Order of two Bloch levels at k = (0, 0, 1) in a body-centred tetragonal lattice with space group I4/m

A particle in the infinite continuum has H = −∇² + V, with

V = −0.6 C₁ − 0.3 C₂
C₁ = cos x cos z + cos y cos z
C₂ = cos(2x + y) cos z + cos(x − 2y) cos z

The coordinates are the phases bᵢ·r of the conventional cell's reciprocal basis, so ∇² = ∂x² + ∂y² + 0.75∂z², with energies in units of ħ²b₁²/2m. Reciprocal vectors G = (h, j, l) have integer entries with h + j + l even, and |G|² = h² + j² + 0.75l².

At Bloch vector k = (0, 0, 1), sector A is even under (x, y, z) → (−x, −y, −z) and (−y, x, −z). Sector B is odd under (−x, −y, −z) and (−y, x, −z). Bound their lowest levels, E_A and E_B, and Δ = E_B − E_A.

Bounds are rounded outwards (lower ones down, upper ones up). Percentages and bounds on Δ come from the printed numbers.

Term by term, V ≥ v = −(0.6×2 + 0.3×2) = −1.8.

Sector A has symmetrized waves of kinetic energy 0.75, 1, 2.75, …, of which nine are needed.

function | kinetic energy t | mean square
f₁ = cos z | 0.75 | 1/2
f₂ = cos x + cos y | 1 | 1
f₃ = cos x cos y cos z | 2.75 | 1/8
f₄ = cos x cos 2z + cos y cos 2z | 4 | 1/2
f₅ = cos 2x cos z + cos 2y cos z | 4.75 | 1/2
f₆ = cos(2x + y) + cos(x − 2y) | 5 | 1
f₇ = cos(2x + y) cos 2z + cos(x − 2y) cos 2z | 8 | 1/2
f₈ = cos 2x cos 2y cos z | 8.75 | 1/8
f₉ = cos(3x + y) cos z + cos(x − 3y) cos z | 10.75 | 1/2

C₁f₁ = (1/2) f₂ + (1/2) f₄
C₂f₁ = (1/2) f₆ + (1/2) f₇
Vf₁ = −0.3 f₂ − 0.3 f₄ − 0.15 f₆ − 0.15 f₇
C₁f₂ = f₁ + 2 f₃ + (1/2) f₅
C₂f₂ = f₃ + (1/2) f₅ + f₈ + (1/2) f₉
Vf₂ = −0.6 f₁ − 1.5 f₃ − 0.45 f₅ − 0.3 f₈ − 0.15 f₉

So f₁ has energy θ = 0.75, and squared couplings (after normalization) w₂ = 0.3²×2 = 0.18, w₄ = 0.3² = 0.09, w₆ = 0.15²×2 = 0.045 and w₇ = 0.15² = 0.0225. Orthogonal to f₁ and f₂, H ≥ t + v ≥ 2.75 − 1.8 = 0.95. So E = 0.2 is a lower bound if the Schur complement of H − E on f₁ and f₂ is nonnegative. Each other function lowers that by at most the product of its couplings over t + v − E, which leaves 1/2 × [[a, b], [b, c]], with
a = 0.55 − 0.09/2 − 0.045/3 − 0.0225/6 ≥ 0.486
c = 1.6 − 0.5625/0.75 − 0.2025/2.75 − 0.0225/6.75 − 0.0225/8.75 ≥ 0.77
b = −0.6
As a > 0 and ac ≥ b², E_A ≥ 0.2. From above, f₁ + u f₂ has energy (0.75 − 1.2 u + 2 u²)/(1 + 2 u²), and u = 0.53 gives E_A ≤ 0.44.

Sector B starts at t = 0.75, 2.75, 4, …, of which twelve are needed.

function | t | mean square
g₁ = sin z | 0.75 | 1/2
g₂ = cos x cos y sin z | 2.75 | 1/8
g₃ = cos x sin 2z + cos y sin 2z | 4 | 1/2
g₄ = cos 2x sin z + cos 2y sin z | 4.75 | 1/2
g₅ = sin 3z | 6.75 | 1/2
g₆ = cos(2x + y) sin 2z + cos(x − 2y) sin 2z | 8 | 1/2
g₇ = cos 2x cos 2y sin z | 8.75 | 1/8
g₈ = cos x cos y sin 3z | 8.75 | 1/8
g₉ = cos(3x + y) sin z + cos(x − 3y) sin z | 10.75 | 1/2
g₁₀ = cos 2x sin 3z + cos 2y sin 3z | 10.75 | 1/2
g₁₁ = cos 2x cos 2y sin 3z | 14.75 | 1/8
g₁₂ = cos(3x + y) sin 3z + cos(x − 3y) sin 3z | 16.75 | 1/2

C₁g₁ = (1/2) g₃
C₂g₁ = (1/2) g₆
Vg₁ = −0.3 g₃ − 0.15 g₆
C₁g₃ = (1/2) g₁ + g₂ + (1/4) g₄ + (1/2) g₅ + g₈ + (1/4) g₁₀
C₂g₃ = (1/2) g₂ + (1/4) g₄ + (1/2) g₇ + (1/2) g₈ + (1/4) g₉ + (1/4) g₁₀ + (1/2) g₁₁ + (1/4) g₁₂
Vg₃ = −0.3 g₁ − 0.75 g₂ − 0.225 g₄ − 0.3 g₅ − 0.15 g₇ − 0.75 g₈ − 0.075 g₉ − 0.225 g₁₀ − 0.15 g₁₁ − 0.075 g₁₂

Here θ = 0.75, and w₃ = 0.3² = 0.09 and w₆ = 0.15² = 0.0225. Keeping g₁ and g₃, with E = 0.7115 below 2.75 − 1.8:
a = 0.0385 − 0.0225/5.4885 ≥ 0.0344
c = 3.2885 − 0.140625/0.2385 − 0.050625/2.2385 − 0.09/4.2385 − 0.14625/6.2385 − 0.05625/8.2385 − 0.005625/12.2385 − 0.005625/14.2385 ≥ 2.6239
b = −0.3
As a > 0 and ac ≥ b², E_B ≥ 0.7115. From above, g₁ + u g₃ has energy (0.75 − 0.6 u + 4 u²)/(1 + u²), and u = 0.092 gives E_B ≤ 0.7226.

So far 0.2715 ≤ Δ ≤ 0.5226, which already puts A lower. Now let P project on a sector's n functions of least kinetic energy, listed above or not. Ritz's upper bound ignores the rest. Schur's lower bound keeps the couplings to them, but lowers V to −1.8 among them. Aronszajn's lowers W = V + 1.8 ≥ 0 to WP(PWP)⁻¹PW, and also bounds the second level, which Temple's inequality needs.

sector | n | Ritz (upper) | Schur | Aronszajn | Temple | (upper − best lower)/splitting | time
A | 1 | 0.75 | −0.92 | −0.82 | −11.12 | 413% | 5 ms
A | 3 | 0.387 | 0.309 | 0.316 | 0.144 | 19% | 4 ms
A | 7 | 0.3435 | 0.3370 | 0.3372 | 0.2947 | 1.7% | 5 ms
A | 16 | 0.33836 | 0.33820 | 0.33821 | 0.33632 | 0.039% | 5 ms
A | 37 | 0.33822539 | 0.33822494 | 0.33822495 | 0.33821312 | 0.00012% | 10 ms
B | 1 | 0.750 | 0.686 | 0.688 | 0.187 | 16% | 10 ms
B | 3 | 0.7220 | 0.7170 | 0.7171 | 0.7081 | 1.3% | 10 ms
B | 7 | 0.71847 | 0.71809 | 0.71811 | 0.71712 | 0.095% | 5 ms
B | 17 | 0.7181825 | 0.7181731 | 0.7181731 | 0.7181120 | 0.0025% | 5 ms
B | 40 | 0.71817407 | 0.71817405 | 0.71817405 | 0.71817396 | 5.3×10⁻⁶% | 17 ms

Hence 0.37994866 ≤ Δ ≤ 0.37994912, and A is lower. Among all the levels at this k (uncertified), E_A is band 1 and E_B is band 2.

First-order perturbation theory gives Δ = 0, missing the splitting. Second order gives 0.75 − 0.18/0.25 − 0.09/3.25 − 0.045/4.25 − 0.0225/7.25 ≈ −0.0114 for A, which is provably too low, by about 92% of |Δ|. For B it gives 0.75 − 0.09/3.25 − 0.0225/7.25 ≈ 0.7192, which is provably too high, by about 0.27% of |Δ|.

Against E_B ≈ 0.7181741, at n = 7 the Ritz value, 0.7184661, is 0.0002920 too high and the Schur bound, 0.7180995, is 0.0000746 too low. The omitted part of the state has mean kinetic energy 9.4 and mean potential −0.1 (uncertified), where the bound assumes −1.8. Giving every omitted function the least of their kinetic energies, 8.75, makes the Schur bound 0.7180500, which multiplies its error by 1.7.